BC¹⁰⁺ at a bond length of 4, 5gδ state: a lower bound for an excited state, by cutting at its nodes

An electron moves around two fixed nuclei on the z axis: A, of charge 6, at z = −2, and B, of charge 5, at z = 2. Its distances are a from A and b from B. In atomic units, without the constant Coulomb energy between A and B,
  H = −∇²/2 + V, with V = −6/a − 5/b.
Use the prolate spheroidal coordinates λ = (a + b)/4 and μ = (a − b)/4, and let p = λ² − μ², so that λ ≥ 1, −1 ≤ μ ≤ 1 and V = μ/(2p) − 11λ/(2p). The eigenfunctions with angular momentum 2 about the axis can be taken to be (x + iy)² times a function of λ times a function of μ. E is the energy of the one with no nodes in λ and two nodes in μ, named here by its united-atom limit. Numerically, E ≈ −2.37270 (computed). The task is to prove E ≥ −2.374 without a basis set.

With the factor (x + iy)² taken out, 8p(H + 2.374) acts as the sum of
  L = −(λ² − 1)∂²/∂λ² − 6λ∂/∂λ + 18.992λ² − 44λ and
  M = −(1 − μ²)∂²/∂μ² + 6μ∂/∂μ + 4μ − 18.992μ².
Let F be L's eigenvalue with no nodes, and G be M's with two nodes. If −2.374 is replaced by a higher energy, F + G falls, because p > 0, and it vanishes at E. So the claim is that F + G ≥ 0. Numerically F ≈ −6.5433 and G ≈ 6.5633, so the two lower bounds can afford to lose 0.0200 between them.

To bound an eigenvalue with n nodes, cut the range at any n points. Vanishing there is n conditions, so by the min–max principle the eigenvalue is at least the lowest of the pieces' own lowest eigenvalues, for functions that vanish at the cuts. Nothing is lost if the cuts are at the true nodes. By Barta's inequality, a piece's lowest eigenvalue is at least the infimum of w = Lφ/φ, or Mφ/φ, for any smooth φ that is positive inside it. Take φ to be exp(−S) times a factor that vanishes at the cuts, with separate coefficients in S on each piece. Each round works on one variable, and first tries moving its cuts, if any are free to move. If there are none, or that wins back too little of the loss, it adds a term instead. The terms to try are drawn at random from a short list, with some constants sized from the computed mean of λ. They are judged by the total over the pieces, since moving the cuts can share out a gain. Optimized values are only computed. The losses come from the printed numbers, as does the final percentage, which is rounded up.

λ needs no cut.
On λ ≥ 1, with φ = exp(−αλ),
  w = −α²(λ² − 1) + (6α − 44)λ + 18.992λ².
The best choice is α ≈ 3.35, for which inf w ≈ −7.16.

First cut μ at the nodes of the united atom's spherical harmonic, μ = −0.38 and 0.38. With only μ in S, some piece has no bound (computed), so include μ² too.
On −1 ≤ μ ≤ −0.38, with φ = (−0.38 − μ) exp(−αμ − βμ²),
  w = 2β(1 − μ²) + (4 − 6α)μ − (12β + 18.992)μ² − 2α(1 − μ²)/(−0.38 − μ) − 6μ/(−0.38 − μ) − 4βμ(1 − μ²)/(−0.38 − μ) − (1 − μ²)(α + 2βμ)².
The best choice is α ≈ 0.703 and β ≈ −0.827, for which inf w ≈ 0.2.
On −0.38 ≤ μ ≤ 0.38, with φ = (0.38 + μ)(0.38 − μ) exp(−αμ − βμ²),
  w = 2β(1 − μ²) + (4 − 6α)μ − (12β + 18.992)μ² − (14μ² − 2)/((0.38 + μ)(0.38 − μ)) − 4αμ(1 − μ²)/((0.38 + μ)(0.38 − μ)) − 8βμ²(1 − μ²)/((0.38 + μ)(0.38 − μ)) − (1 − μ²)(α + 2βμ)².
The best choice is α ≈ 0.105 and β ≈ −0.242, for which inf w ≈ 13.3.
On 0.38 ≤ μ ≤ 1, with φ = (μ − 0.38) exp(−αμ − βμ²),
  w = 2β(1 − μ²) + (4 − 6α)μ − (12β + 18.992)μ² + 2α(1 − μ²)/(μ − 0.38) + 6μ/(μ − 0.38) + 4βμ(1 − μ²)/(μ − 0.38) − (1 − μ²)(α + 2βμ)².
The best choice is α ≈ −0.891 and β ≈ −0.530, for which inf w ≈ 6.4.

Round 1. The bounds lose 0.62 on F and 6.4 on G, so work on G. The lowest piece is −1 ≤ μ ≤ −0.38. A piece's level rises as it shrinks, so adjust the cuts numerically, towards equal bounds. Rounded, the new cuts are at μ = −0.557 and 0.3862, and inf w on the pieces is 6.525, 6.524 and 6.524.

Round 2. The bounds lose 0.62 on F and 0.039 on G, so work on F. The best S is about 3.35λ, for which w is −4.91, −6.72, −6.14, 19.78 and 161.70 at λ = 1, 1.3, 1.9, 3.4 and 6.2. Try another term in S:
  term | inf w
  ln(1 + λ) | −6.640
  1/λ | −6.732
  λ³ | not tried, as it would send w to −∞ for large λ
Keep ln(1 + λ), so that S = αλ + β ln(1 + λ).

Round 3. The bounds lose 0.097 on F and 0.039 on G, so work on F. The best S is about 4.3579λ − 2.446 ln(1 + λ), for which w is −6.199, −6.577, −6.452, −3.804 and 3.998 at λ = 1, 1.3, 1.9, 3.4 and 6.2. Try another term in S:
  term | inf w
  ln(λ) | −6.5539
  λ³ | not tried, as it would send w to −∞ for large λ
  1/(1 + λ) | −6.5440
  1/λ | −6.5647
  ln(3 + λ) | −6.5452
Keep 1/(1 + λ), so that S = αλ + β ln(1 + λ) + γ/(1 + λ).

Round 4. The bounds lose 0.0007 on F and 0.039 on G, so work on G. An attempt to move the cuts gains little. The piece whose bound is furthest below its own computed level is −0.557 ≤ μ ≤ 0.3862, where the best S is about 0.4218μ − 0.937μ², for which w is 8.445, 6.573, 6.544, 6.591 and 6.542 at μ = −0.5, −0.3, −0.1, 0.1 and 0.3. Try another term in S:
  term | inf w on each piece
  μ⁶ | 6.530, 6.524, 6.525
  ln(2 − μ) | 6.532, 6.575, 6.525
  ln(2 + μ) | 6.531, 6.593, 6.526
Keep ln(2 + μ), which has the highest total, so that S = αμ + βμ² + γ ln(2 + μ).

Round 5. The bounds lose 0.0007 on F and 0.037 on G, so work on G. The lowest piece is 0.3862 ≤ μ ≤ 1. A piece's level rises as it shrinks, so adjust the cuts numerically, towards equal bounds. Rounded, the new cuts are at μ = −0.55748 and 0.38738, and inf w on the pieces is 6.5563, 6.5566 and 6.5565.

The bounds are now about −6.5440 and 6.5563, whose sum is safely positive. So it is enough to prove F ≥ −6.55 and G ≥ 6.55. On each piece, try subsets of the terms, and keep the fewest that leave room for rounding. Round their coefficients one at a time, optimizing the rest again. With these rounded coefficients, each piece's inequality is one for a polynomial on an interval, and is proved by Bernstein subdivision:
  λ ≥ 1: φ = exp(−S) with S = 4.305λ − 1.7 ln(1 + λ) + 1.5/(1 + λ) gives w ≥ −6.55
  −1 ≤ μ ≤ −0.55748: φ = (−0.55748 − μ) exp(−S) with S = 2.009μ − 0.18μ² + 0.3 ln(2 + μ) gives w ≥ 6.55
  −0.55748 ≤ μ ≤ 0.38738: φ = (0.55748 + μ)(0.38738 − μ) exp(−S) with S = 1.265μ − 1.15μ² − 1.7 ln(2 + μ) gives w ≥ 6.55
  0.38738 ≤ μ ≤ 1: φ = (μ − 0.38738) exp(−S) with S = −0.65μ² − 2 ln(2 + μ) gives w ≥ 6.55
Hence F + G ≥ 0, and E ≥ −2.374, which is within 0.055% of the computed E.